Which rows of the Q and G conditions a lower bound can do without

Example 1: methanesulfenic acid, in 6-31G

Methanesulfenic acid (CH₄OS, SMILES CSO). Its nuclei are fixed at these points, in Å:
C 0.005 0.432 −1.392
S 0.009 −0.604 0.099
O −0.116 0.56 1.273
H4 −0.883 1.055 −1.389
H5 −0.017 −0.254 −2.232
H6 0.905 1.039 −1.427
H7 0.756 0.762 1.632
We keep 20 electrons in 32 localized RHF/6-31G orbitals, and freeze 14 core electrons. Filled in Hartree–Fock: 1 = σ(C–S), 2 = σ(C–H4), 3 = σ(C–H5), 4 = σ(C–H6), 5 = sp(S), 6 = p(S), 7 = σ(S–O), 8 = sp(O), 9 = p(O), 10 = σ(O–H7). Empty: 11 = σ*(C–S), 12 = σ*(C–H4), 13 = σ*(C–H5), 14 = σ*(C–H6), 15 = σ*(S–O), 16 = σ*(O–H7). Outer (empty, and beyond the valence shells): 17–20 = s, px, py, pz on C; 21–24 = s, px, py, pz on S; 25–28 = s, px, py, pz on O; 29 = s on H4; 30 = s on H5; 31 = s on H6; 32 = s on H7.

H is the Hamiltonian in these orbitals, defined by its integrals rounded to doubles, and E₀ is its lowest singlet energy, in this finite basis and not the continuum. Energies are in millihartree, measured from the Hartree–Fock energy, rounded to −512.43847 hartree. Hartree–Fock means the solution that our iterations reach, which need not be the lowest. Bounds are proved, rounding errors included, and other numbers are only computed. The bounds are rounded outwards, and the windows between them come from the printed numbers, as do percentages. A solve can stop short of its optimum, usually by under 0.1 millihartree, so two solves of the same program can differ slightly.

A lower bound L comes from a semidefinite program that writes H − L as a sum of squares, plus terms that vanish at this electron number and spin. The P, Q and G conditions supply the squares O†O in which O is a sum of terms a_p a_q (P), of terms a†_p a†_q (Q), or of terms a†_p a_q and a constant (G). The dual program minimizes the energy over one- and two-electron density matrices that give the vanishing terms a zero mean and no allowed square a negative one. No real state need have these relaxed density matrices. A square's mean is a quadratic form in its coefficients, so each condition says that this form's matrix has no negative eigenvalue. To write it, we normal-order the terms with respect to Hartree–Fock, and count distinct products of spin-orbital operators as orthonormal.

An upper bound comes from a trial state, for which we try two or more choices of orbitals and starting point, suggested by a rough solve of a larger program that also has squares of cubic operators, and keep the most promising. Apart from the bound, we compute the state's second-order perturbation correction, from a random sample of its terms if there are too many to sum.

A selected-CI trial state of about 2 million determinants in localized orbitals gives E₀ ≤ −298.1, and second-order perturbation theory would lower its energy by 3.3. P, Q and G give E₀ ≥ −387.6, so the window between the bounds is 89.5 wide.

Each of P, Q and G splits into blocks by the spin of O, with a row for each of its orthonormal two-operator terms. The table describes an optimal certificate. A block's weight is the sum of its squared coefficients, its rank counts the orthogonal squares that weigh over 1 millihartree, and its slack is the mean of its squares in the trial state. A spin multiplet of squares counts once in the rank, and in full in the weight.
block | rows | rank | weight | slack
singlet P | 528 | 233 | 13000 | 7.4
triplet P | 496 | 172 | 28000 | 9.1
singlet Q | 528 | 32 | 2900 | 6.9
triplet Q | 496 | 6 | 700 | 1.5
singlet G | 1024 | 223 | 36000 | 48.8
triplet G | 1024 | 135 | 16000 | 15.7

We now remove rows from Q and G, to make the program smaller. We sort the orbitals into classes: f = 1–10 (filled); e = 11–16 (empty valence); o = 17–32 (outer). The rows f†o of G are the terms a†_p a_q with p in f and q in o, the rows f†o† of Q are the terms a†_p a†_q, and ∗ is any orbital. Each round tries several removals, solves each roughly to find its loss, and keeps the one that loses least per row. We then solve that one accurately, so its bound can differ a little from what the loss suggests. Before solving, we find the rows' weight in the present certificate, and their deletion cost: the mean that the squares would have at the relaxed density matrices, where they now vanish, if we just deleted those terms.

A round's candidates are all such sets of rows, each within one block, that hold over 3.5% of the rows left in Q and G, counting as one any that would remove the same pairs of orbitals from the same block. With P, Q and G alone, we pass over any candidate that has 30% or more of the weight that Q and G began with. If we have more than eight to choose from, we try the four with the lowest value of (deletion cost + 0.01 × weight + 0.3)/rows^1.5, and four others at random. We leave out of the tables any whose solve doesn't converge. We stop after 11 rounds, or sooner if our losses reach half the window of P, Q and G, or if a round has fewer than four removals to compare.

Round 1, with 3072 rows of Q and G. We try 8 of the 32 candidates.
removal | rows | weight | deletion cost
(a) f†o† from singlet Q | 160 | 34 | 0.61
(b) e†∗† from singlet Q | 177 | 120 | 27.7
(c) o†o† from singlet Q | 136 | 8.5 | 8.4
(d) o†o† from triplet Q | 120 | 0.0 | 0.03
(e) o†∗† from triplet Q | 376 | 83 | 0.94
(f) ∗†∗† from triplet Q | 496 | 700 | 0.00
(g) o†o from singlet G | 256 | 3800 | 23.9
(h) o†o from triplet G | 256 | 1500 | 2.5
Losses (here and below, from the unrounded bounds), smallest first: (d) 0.03, (e) 0.74, (f) 0.99, (a) 1.6, (h) 4.9, (c) 8.2, (b) 17.4, (g) 3220.
We remove (d), which leaves E₀ ≥ −387.6, a window of 89.5.

Round 2, with 2952 rows of Q and G. We try 8 of the 31 candidates.
removal | rows | weight | deletion cost
(a) f†o† from singlet Q | 160 | 34 | 0.61
(b) f†o† from triplet Q | 160 | 82 | 0.84
(c) f†∗† from triplet Q | 265 | 680 | 0.14
(d) o†∗† from triplet Q | 256 | 82 | 0.90
(e) ∗†∗† from triplet Q | 376 | 680 | 0.00
(f) f†o from triplet G | 160 | 7500 | 17.5
(g) o†o from triplet G | 256 | 1500 | 2.5
(h) o†∗ from triplet G | 512 | 1600 | 20.0
Losses, smallest first: (b) 0.67, (d) 0.71, (e) 0.97, (c) 0.97, (a) 1.6, (g) 4.9, (f) 12.7, (h) 28.4.
We remove (e), which leaves E₀ ≥ −388.6, a window of 90.5.

Round 3, with 2576 rows of Q and G. We try 8 of the 33 candidates.
removal | rows | weight | deletion cost
(a) f†o† from singlet Q | 160 | 39 | 0.70
(b) o†∗† from singlet Q | 392 | 52 | 13.8
(c) ∗†∗† from singlet Q | 528 | 3000 | 0.00
(d) f†o from singlet G | 160 | 16000 | 94.0
(e) e†o from singlet G | 96 | 3100 | 11.3
(f) o†∗ from triplet G | 512 | 1700 | 20.2
(g) ∗†o from triplet G | 512 | 11000 | 24.2
(h) ∗†∗ from triplet G | 1024 | 16000 | 0.00
Losses, smallest first: (a) 1.7, (b) 11.7, (c) 22.6, (f) 29.0, (g) 43.8, (e) 54.5, (h) 95.5, (d) 820.
We remove (a), which leaves E₀ ≥ −390.4, a window of 92.3.

Round 4, with 2416 rows of Q and G. We try 8 of the 32 candidates.
removal | rows | weight | deletion cost
(a) o†∗† from singlet Q | 232 | 12 | 12.2
(b) ∗†∗† from singlet Q | 368 | 2700 | 0.00
(c) e†∗ from singlet G | 192 | 5200 | 224
(d) f†o from triplet G | 160 | 7800 | 18.7
(e) o†e from triplet G | 96 | 110 | 2.2
(f) o†∗ from triplet G | 512 | 1800 | 20.7
(g) ∗†e from triplet G | 192 | 2500 | 31.6
(h) ∗†o from triplet G | 512 | 12000 | 25.7
Losses, smallest first: (e) 1.8, (a) 9.9, (d) 14.6, (b) 20.9, (f) 30.4, (g) 34.1, (h) 49.5, (c) 5540.
We remove (e), which leaves E₀ ≥ −392.2, a window of 94.1.

Round 5, with 2320 rows of Q and G. We try 8 of the 31 candidates.
removal | rows | weight | deletion cost
(a) o†∗† from singlet Q | 232 | 13 | 12.6
(b) ∗†∗† from singlet Q | 368 | 2700 | 0.00
(c) o†∗ from singlet G | 512 | 4400 | 143
(d) f†o from triplet G | 160 | 7800 | 18.8
(e) e†o from triplet G | 96 | 1500 | 3.6
(f) o†f from triplet G | 160 | 17 | 16.7
(g) o†o from triplet G | 256 | 1600 | 2.8
(h) o†∗ from triplet G | 416 | 1700 | 19.3
Losses, smallest first: (e) 5.6, (g) 6.2, (a) 10.5, (f) 12.1, (d) 16.3, (b) 21.7, (h) 28.6, (c) 4980.
We remove (g), which leaves E₀ ≥ −398.4, a window of 100.3.

Round 6, with 2064 rows of Q and G. We try 8 of the 29 candidates.
removal | rows | weight | deletion cost
(a) e†o† from singlet Q | 96 | 5.2 | 5.0
(b) e†∗† from singlet Q | 177 | 100 | 30.5
(c) o†o† from singlet Q | 136 | 9.0 | 8.9
(d) o†∗† from singlet Q | 232 | 14 | 13.9
(e) ∗†∗† from singlet Q | 368 | 2800 | 0.00
(f) e†∗ from singlet G | 192 | 4700 | 228
(g) o†o from singlet G | 256 | 3300 | 20.0
(h) ∗†e from triplet G | 96 | 2400 | 30.7
Losses, smallest first: (a) 5.3, (c) 8.9, (d) 11.5, (b) 18.5, (e) 22.3, (h) 32.5, (g) 4820, (f) 5680.
We remove (d), which leaves E₀ ≥ −409.9, a window of 111.8.

Round 7, with 1832 rows of Q and G. We try 8 of the 26 candidates.
removal | rows | weight | deletion cost
(a) f†∗† from singlet Q | 115 | 950 | 14.0
(b) ∗†∗† from singlet Q | 136 | 970 | 0.00
(c) e†o from singlet G | 96 | 3100 | 13.2
(d) o†e from singlet G | 96 | 320 | 8.1
(e) o†o from singlet G | 256 | 3600 | 23.3
(f) f†f from triplet G | 100 | 1800 | 6.9
(g) o†f from triplet G | 160 | 28 | 27.2
(h) ∗†f from triplet G | 320 | 1900 | 77.4
Losses, smallest first: (b) 10.8, (a) 10.8, (f) 30.3, (g) 35.8, (d) 40.1, (c) 65.3, (h) 95.0, (e) 5490.
We remove (b), which leaves E₀ ≥ −420.7, a window of 122.6.

Round 8, with 1696 rows of Q and G. We try 8 of the 27 candidates.
removal | rows | weight | deletion cost
(a) f†f from singlet G | 100 | 6700 | 123
(b) e†o from singlet G | 96 | 3700 | 15.2
(c) o†f from singlet G | 160 | 120 | 115
(d) o†e from singlet G | 96 | 280 | 8.5
(e) o†o from singlet G | 256 | 3500 | 24.3
(f) o†∗ from singlet G | 512 | 3900 | 148
(g) e†o from triplet G | 96 | 1400 | 4.0
(h) o†f from triplet G | 160 | 29 | 28.1
Losses, smallest first: (g) 7.6, (h) 37.2, (d) 42.2, (b) 80.8, (c) 586, (e) 5480, (f) 7640, (a) 12800.
We remove (g), which leaves E₀ ≥ −428.3, a window of 130.2.

Round 9, with 1600 rows of Q and G. We try 8 of the 25 candidates.
removal | rows | weight | deletion cost
(a) f†f from singlet G | 100 | 6900 | 121
(b) f†o from singlet G | 160 | 15000 | 100
(c) o†e from singlet G | 96 | 280 | 9.2
(d) o†o from singlet G | 256 | 3400 | 23.2
(e) o†∗ from singlet G | 512 | 3800 | 146
(f) ∗†e from singlet G | 192 | 8400 | 214
(g) o†f from triplet G | 160 | 28 | 27.4
(h) ∗†f from triplet G | 320 | 1900 | 81.6
Losses, smallest first: (g) 37.0, (c) 44.3, (h) 115, (b) 971, (d) 5580, (f) 7710, (e) 7760, (a) 12900.
We remove (g), which leaves E₀ ≥ −465.3, a window of 167.2.

In all, removing 53% of the rows of Q and G has taken the window from 89.5 to 167.2.

Example 2: formaldehyde oxide with its H4–C–O2–O3 dihedral at 85°, in 6-31G

The definitions and methods carry over from above, with every symbol now referring to this example.

Formaldehyde oxide (CH₂O₂, SMILES C=[O+][O-], with its heavy atoms numbered from the left), turned about its C–O2 bond so that the dihedral H4–C–O2–O3 is 85° (from 0°). Its nuclei are fixed at these points, in Å:
C 0.177 0.252 −1.036
O2 0.252 −0.351 0.06
O3 −0.416 0.04 1.094
H4 0.783 1.119 −1.277
H5 −0.536 −0.148 −1.739
We keep 18 electrons in 28 localized RHF/6-31G orbitals, and freeze 6 core electrons. Filled in Hartree–Fock: 1 = σ(C–O2), 2 = σ(C–H4), 3 = σ(C–H5), 4 = sp(O2), 5 = p(O2), 6 = σ(O2–O3), 7 = s(O3), 8 = p(O3), 9 = p′(O3). Empty: 10 = π*(C–O2), 11 = σ*(C–O2), 12 = σ*(C–H4), 13 = σ*(C–H5), 14 = σ*(O2–O3). Outer (empty, and beyond the valence shells): 15–18 = s, px, py, pz on C; 19–22 = s, px, py, pz on O2; 23–26 = s, px, py, pz on O3; 27 = s on H4; 28 = s on H5.

Energies are in millihartree, measured from the Hartree–Fock energy, rounded to −188.37422 hartree.

The T2′ condition supplies (C + u)†(C + u) + (C + v)(C + v)†, whose three-body parts cancel. Here C is a sum of cubic terms a†_p a_q a_r, and u and v are sums of single annihilators. We use the doublet part of T2′, in which C has spin ½ and is a sum of terms E_pq a_r, where E_pq = a†_p↑ a_q↑ + a†_p↓ a_q↓.

A selected-CI trial state of about 500,000 determinants in natural orbitals gives E₀ ≤ −383.2, and second-order perturbation theory would lower its energy by 16.9. P, Q and G give E₀ ≥ −518.4, so the window between the bounds is 135.2 wide.

We also impose T2′ on the 5346 index triples pqr with at least two indices occupied in the mean field, and keep it throughout this search. Then E₀ ≥ −475.0, a window of 91.8.

The table describes an optimal certificate, apart from its T2′ squares. With T2′, the ranks can depend on how many squares our solver starts with, and need not be what the optimum requires.
block | rows | rank | weight | slack
singlet P | 406 | 182 | 13000 | 6.0
triplet P | 378 | 148 | 18000 | 3.7
singlet Q | 406 | 20 | 3300 | 5.3
triplet Q | 378 | 5 | 930 | 1.9
singlet G | 784 | 127 | 25000 | 40.6
triplet G | 784 | 55 | 6600 | 6.1

We now remove rows from Q and G, to make the program smaller. We sort the orbitals into classes: c = 5, 9, 10 (most correlated, with an occupation in the trial state more than 0.2 from Hartree–Fock's); f = 1–4, 6–8 (other filled); e = 11–28 (other empty). The rows c†e of G are the terms a†_p a_q with p in c and q in e, the rows c†e† of Q are the terms a†_p a†_q, and ∗ is any orbital.

Round 1, with 2352 rows of Q and G. We try 8 of the 30 candidates.
removal | rows | weight | deletion cost
(a) f†e† from singlet Q | 126 | 62 | 1.7
(b) e†e† from singlet Q | 171 | 25 | 22.8
(c) e†e† from triplet Q | 153 | 0.4 | 0.35
(d) e†∗† from triplet Q | 333 | 680 | 0.70
(e) ∗†∗† from triplet Q | 378 | 930 | 0.00
(f) f†e from triplet G | 126 | 4200 | 18.8
(g) e†e from triplet G | 324 | 1300 | 6.0
(h) ∗†∗ from triplet G | 784 | 6600 | 0.00
Losses (here and below, from the unrounded bounds), smallest first: (c) 0.23, (d) 0.82, (e) 0.84, (a) 1.8, (g) 4.0, (f) 6.3, (h) 9.8, (b) 12.4.
We remove (c), which leaves E₀ ≥ −475.3, a window of 92.1.

Round 2, with 2199 rows of Q and G. We try 8 of the 31 candidates.
removal | rows | weight | deletion cost
(a) f†e† from singlet Q | 126 | 62 | 1.7
(b) f†∗† from triplet Q | 168 | 660 | 2.5
(c) e†∗† from triplet Q | 180 | 560 | 0.58
(d) ∗†∗† from triplet Q | 225 | 790 | 0.00
(e) ∗†e from singlet G | 504 | 20000 | 310
(f) ∗†∗ from singlet G | 784 | 25000 | 30.2
(g) f†∗ from triplet G | 196 | 4600 | 24.8
(h) ∗†∗ from triplet G | 784 | 6600 | 0.00
Losses, smallest first: (b) 0.59, (c) 0.59, (d) 0.60, (a) 1.7, (g) 8.6, (h) 9.9, (e) 4050, (f) 4180.
We remove (d), which leaves E₀ ≥ −475.9, a window of 92.7.

Round 3, with 1974 rows of Q and G. We try 8 of the 26 candidates.
removal | rows | weight | deletion cost
(a) c†∗† from singlet Q | 81 | 1100 | 7.4
(b) f†e† from singlet Q | 126 | 64 | 1.7
(c) e†e† from singlet Q | 171 | 26 | 23.5
(d) f†e from singlet G | 126 | 11000 | 152
(e) e†f from singlet G | 126 | 140 | 139
(f) e†e from triplet G | 324 | 1400 | 6.9
(g) e†∗ from triplet G | 504 | 1400 | 22.4
(h) ∗†∗ from triplet G | 784 | 6800 | 0.00
Losses, smallest first: (b) 1.8, (f) 4.5, (g) 9.6, (h) 10.6, (c) 12.4, (a) 15.6, (e) 187, (d) 455.
We remove (h), which leaves E₀ ≥ −486.5, a window of 103.3.

Round 4, with 1190 rows of Q and G. We try 8 of the 20 candidates.
removal | rows | weight | deletion cost
(a) f†e† from singlet Q | 126 | 79 | 2.2
(b) e†∗† from singlet Q | 351 | 130 | 30.1
(c) ∗†∗† from singlet Q | 406 | 3800 | 0.00
(d) e†c from singlet G | 54 | 120 | 65.7
(e) e†f from singlet G | 126 | 150 | 144
(f) e†∗ from singlet G | 504 | 5600 | 285
(g) ∗†e from singlet G | 504 | 20000 | 310
(h) ∗†∗ from singlet G | 784 | 24000 | 31.0
Losses, smallest first: (a) 2.1, (b) 17.1, (c) 21.1, (d) 111, (e) 206, (f) 4710, (g) 4750, (h) 4940.
We remove (a), which leaves E₀ ≥ −488.6, a window of 105.4.

Round 5, with 1064 rows of Q and G. We try 8 of the 19 candidates.
removal | rows | weight | deletion cost
(a) e†e† from singlet Q | 171 | 24 | 22.3
(b) e†∗† from singlet Q | 225 | 46 | 27.1
(c) ∗†∗† from singlet Q | 280 | 3300 | 0.00
(d) f†f from singlet G | 49 | 2800 | 66.9
(e) f†e from singlet G | 126 | 12000 | 161
(f) f†∗ from singlet G | 196 | 15000 | 262
(g) e†c from singlet G | 54 | 120 | 65.8
(h) ∗†∗ from singlet G | 784 | 25000 | 32.2
Losses, smallest first: (a) 13.6, (b) 15.0, (c) 18.9, (g) 113, (e) 611, (d) 854, (f) 2040, (h) 5600.
We remove (b), which leaves E₀ ≥ −503.6, a window of 120.4.

Round 6, with 839 rows of Q and G. We try 8 of the 15 candidates.
removal | rows | weight | deletion cost
(a) f†∗† from singlet Q | 49 | 410 | 3.0
(b) ∗†∗† from singlet Q | 55 | 500 | 0.00
(c) f†f from singlet G | 49 | 3000 | 76.0
(d) f†e from singlet G | 126 | 13000 | 163
(e) e†e from singlet G | 324 | 5500 | 95.4
(f) ∗†f from singlet G | 196 | 3300 | 237
(g) ∗†e from singlet G | 504 | 21000 | 322
(h) ∗†∗ from singlet G | 784 | 27000 | 30.1
Losses, smallest first: (a) 3.8, (b) 3.9, (d) 621, (c) 857, (f) 1290, (e) 5450, (g) 5850, (h) 6270.
We remove (b), which leaves E₀ ≥ −507.5, a window of 124.3.

Round 7, with 784 rows of Q and G. We try 8 of the 13 candidates.
removal | rows | weight | deletion cost
(a) c†∗ from singlet G | 84 | 3700 | 182
(b) f†f from singlet G | 49 | 3000 | 76.6
(c) e†e from singlet G | 324 | 5500 | 93.8
(d) e†∗ from singlet G | 504 | 5700 | 298
(e) ∗†c from singlet G | 84 | 1700 | 218
(f) ∗†f from singlet G | 196 | 3300 | 240
(g) ∗†e from singlet G | 504 | 22000 | 320
(h) ∗†∗ from singlet G | 784 | 27000 | 29.8
Losses, smallest first: (e) 662, (a) 837, (b) 859, (f) 1290, (c) 5450, (g) 5850, (d) 5930, (h) 6350.
We remove (f), which leaves E₀ ≥ −1794.1, a window of 1410.9.

In all, removing 75% of the rows of Q and G has taken the window from 91.8 to 1410.9.

Example 3: methanediol with its C–O3 bond stretched to 2.10 Å, in 6-31G*

The definitions and methods carry over from above, with every symbol now referring to this example.

Methanediol (CH₄O₂, SMILES OCO, with its heavy atoms numbered from the left), with its C–O3 bond stretched from 1.39 to 2.10 Å. Its nuclei are fixed at these points, in Å:
O1 −0.103 −0.196 1.351
C −0.011 0.649 0.246
O3 0.112 −0.398 −1.571
H4 0.678 −0.762 1.382
H5 0.891 1.275 0.286
H6 −0.903 1.288 0.29
H7 −0.677 −0.943 −1.675
We keep 20 electrons in 47 localized RHF/6-31G* orbitals, and freeze 6 core electrons. Filled in Hartree–Fock: 1 = sp(O1), 2 = p(O1), 3 = σ(O1–C), 4 = σ(O1–H4), 5 = σ(C–O3), 6 = σ(C–H5), 7 = σ(C–H6), 8 = sp(O3), 9 = p(O3), 10 = σ(O3–H7). Empty: 11 = σ*(O1–C), 12 = σ*(O1–H4), 13 = σ*(C–O3), 14 = σ*(C–H5), 15 = σ*(C–H6), 16 = σ*(O3–H7). Outer (empty, and beyond the valence shells): 17–25 = s, px, py, pz, dxy, dyz, dz², dxz, dx²−y² on O1; 26–34 = s, px, py, pz, dxy, dyz, dz², dxz, dx²−y² on C; 35–43 = s, px, py, pz, dxy, dyz, dz², dxz, dx²−y² on O3; 44 = s on H4; 45 = s on H5; 46 = s on H6; 47 = s on H7.

Energies are in millihartree, measured from the Hartree–Fock energy, rounded to −189.76879 hartree.

A selected-CI trial state of about 1.7 million determinants in localized orbitals gives E₀ ≤ −526.3, and second-order perturbation theory would lower its energy by 19.1. P, Q and G give E₀ ≥ −702.9, so the window between the bounds is 176.6 wide.

The table describes an optimal certificate.
block | rows | rank | weight | slack
singlet P | 1128 | 673 | 52000 | 27.1
triplet P | 1081 | 539 | 110000 | 20.3
singlet Q | 1128 | 31 | 2900 | 9.4
triplet Q | 1081 | 5 | 170 | 0.6
singlet G | 2209 | 352 | 84000 | 90.5
triplet G | 2209 | 225 | 40000 | 28.8

We now remove rows from Q and G, to make the program smaller. We sort the orbitals into classes: n = 1, 2, 8, 9 (filled, on one atom); f = 3–7, 10 (other filled); e = 11–16 (empty valence); o = 17–47 (outer). The rows n†o of G are the terms a†_p a_q with p in n and q in o, the rows n†o† of Q are the terms a†_p a†_q, and ∗ is any orbital.

With P, Q and G alone, we pass over any candidate that has 30% or more of the weight that Q and G began with.

Round 1, with 6627 rows of Q and G. We try 8 of the 26 candidates.
removal | rows | weight | deletion cost
(a) e†∗† from singlet Q | 267 | 120 | 31.4
(b) f†∗† from triplet Q | 261 | 140 | 0.29
(c) e†∗† from triplet Q | 261 | 99 | 0.23
(d) o†o† from triplet Q | 465 | 0.0 | 0.04
(e) o†∗† from triplet Q | 961 | 5.9 | 0.21
(f) ∗†∗† from triplet Q | 1081 | 170 | 0.00
(g) e†∗ from triplet G | 282 | 4800 | 44.9
(h) ∗†o from triplet G | 1457 | 35000 | 50.5
Losses (here and below, from the unrounded bounds), smallest first: (d) 0.03, (e) 0.16, (c) 0.21, (b) 0.30, (f) 0.30, (a) 17.0, (g) 51.9, (h) 101.
We remove (d), which leaves E₀ ≥ −703.0, a window of 176.7.

Round 2, with 6162 rows of Q and G. We try 8 of the 25 candidates.
removal | rows | weight | deletion cost
(a) f†∗† from triplet Q | 261 | 140 | 0.25
(b) e†∗† from triplet Q | 261 | 99 | 0.22
(c) o†∗† from triplet Q | 496 | 5.8 | 0.17
(d) ∗†∗† from triplet Q | 616 | 160 | 0.00
(e) e†∗ from singlet G | 282 | 9300 | 310
(f) o†o from singlet G | 961 | 17000 | 57.7
(g) o†∗ from triplet G | 1457 | 6100 | 36.8
(h) ∗†f from triplet G | 282 | 1700 | 50.5
Losses, smallest first: (c) 0.12, (b) 0.20, (a) 0.27, (d) 0.27, (h) 58.3, (g) 61.2, (e) 4040, (f) 7600.
We remove (c), which leaves E₀ ≥ −703.1, a window of 176.8.

Round 3, with 5666 rows of Q and G. We try 8 of the 21 candidates.
removal | rows | weight | deletion cost
(a) o†o† from singlet Q | 496 | 15 | 14.6
(b) o†∗† from singlet Q | 992 | 58 | 23.0
(c) ∗†∗† from singlet Q | 1128 | 2900 | 0.00
(d) e†∗ from singlet G | 282 | 9300 | 311
(e) o†o from singlet G | 961 | 17000 | 57.8
(f) f†∗ from triplet G | 282 | 19000 | 56.1
(g) o†∗ from triplet G | 1457 | 6100 | 36.8
(h) ∗†o from triplet G | 1457 | 36000 | 50.6
Losses, smallest first: (a) 10.2, (b) 12.7, (c) 23.5, (g) 61.4, (f) 86.1, (h) 101, (d) 4360, (e) 7610.
We remove (b), which leaves E₀ ≥ −715.8, a window of 189.5.

Round 4, with 4674 rows of Q and G. We try 8 of the 28 candidates.
removal | rows | weight | deletion cost
(a) o†f from singlet G | 186 | 120 | 111
(b) o†∗ from singlet G | 1457 | 19000 | 324
(c) ∗†e from singlet G | 282 | 8200 | 217
(d) e†∗ from triplet G | 282 | 5600 | 56.4
(e) o†f from triplet G | 186 | 17 | 16.5
(f) o†e from triplet G | 186 | 160 | 3.6
(g) o†o from triplet G | 961 | 6700 | 7.5
(h) o†∗ from triplet G | 1457 | 6900 | 45.5
Losses, smallest first: (f) 3.0, (e) 12.9, (g) 17.4, (d) 79.8, (h) 85.3, (a) 286, (c) 4420, (b) 8770.
We remove (f), which leaves E₀ ≥ −718.8, a window of 192.5.

Round 5, with 4488 rows of Q and G. We try 8 of the 26 candidates.
removal | rows | weight | deletion cost
(a) f†o from singlet G | 186 | 27000 | 78.5
(b) f†∗ from singlet G | 282 | 36000 | 388
(c) o†o from singlet G | 961 | 19000 | 61.6
(d) ∗†e from singlet G | 282 | 8300 | 218
(e) o†f from triplet G | 186 | 18 | 17.2
(f) o†o from triplet G | 961 | 6800 | 7.4
(g) o†∗ from triplet G | 1271 | 6800 | 43.1
(h) ∗†o from triplet G | 1457 | 38000 | 55.1
Losses, smallest first: (e) 14.2, (f) 18.5, (g) 82.4, (h) 136, (a) 563, (d) 4600, (b) 6750, (c) 7900.
We remove (f), which leaves E₀ ≥ −737.3, a window of 211.0.

Round 6, with 3527 rows of Q and G. We try 8 of the 30 candidates.
removal | rows | weight | deletion cost
(a) ∗†∗† from singlet Q | 136 | 510 | 0.00
(b) o†f from singlet G | 186 | 120 | 118
(c) o†e from singlet G | 186 | 430 | 17.6
(d) o†o from singlet G | 961 | 14000 | 46.1
(e) o†∗ from singlet G | 1457 | 14000 | 322
(f) ∗†f from singlet G | 282 | 4500 | 416
(g) ∗†e from singlet G | 282 | 8200 | 227
(h) o†∗ from triplet G | 310 | 56 | 53.6
Losses, smallest first: (a) 11.8, (h) 63.8, (c) 87.2, (b) 323, (g) 4640, (f) 5950, (d) 9370, (e) 12600.
We remove (a), which leaves E₀ ≥ −749.0, a window of 222.7.

Round 7, with 3391 rows of Q and G. We try 8 of the 30 candidates.
removal | rows | weight | deletion cost
(a) ∗†∗† from triplet Q | 120 | 350 | 0.00
(b) o†e from singlet G | 186 | 420 | 19.7
(c) o†o from singlet G | 961 | 14000 | 45.0
(d) o†∗ from singlet G | 1457 | 15000 | 319
(e) f†o from triplet G | 186 | 21000 | 28.3
(f) o†f from triplet G | 186 | 26 | 25.3
(g) o†∗ from triplet G | 310 | 54 | 51.5
(h) ∗†f from triplet G | 282 | 1400 | 76.3
Losses, smallest first: (a) 1.9, (f) 31.1, (g) 60.7, (e) 63.4, (h) 84.7, (b) 90.8, (c) 9360, (d) 12600.
We remove (a), which leaves E₀ ≥ −750.9, a window of 224.6.

Round 8, with 3271 rows of Q and G. We try 8 of the 29 candidates.
removal | rows | weight | deletion cost
(a) e†∗ from singlet G | 282 | 10000 | 350
(b) o†n from singlet G | 124 | 140 | 137
(c) o†e from singlet G | 186 | 420 | 20.0
(d) o†o from singlet G | 961 | 14000 | 45.5
(e) o†∗ from singlet G | 1457 | 15000 | 318
(f) ∗†e from singlet G | 282 | 8300 | 250
(g) o†∗ from triplet G | 310 | 53 | 51.0
(h) ∗†o from triplet G | 496 | 37000 | 63.8
Losses, smallest first: (g) 60.2, (c) 90.7, (h) 121, (b) 411, (f) 7970, (a) 8300, (d) 9360, (e) 12600.
We remove (g), which leaves E₀ ≥ −811.1, a window of 284.8.

In all, removing 55% of the rows of Q and G has taken the window from 176.6 to 284.8.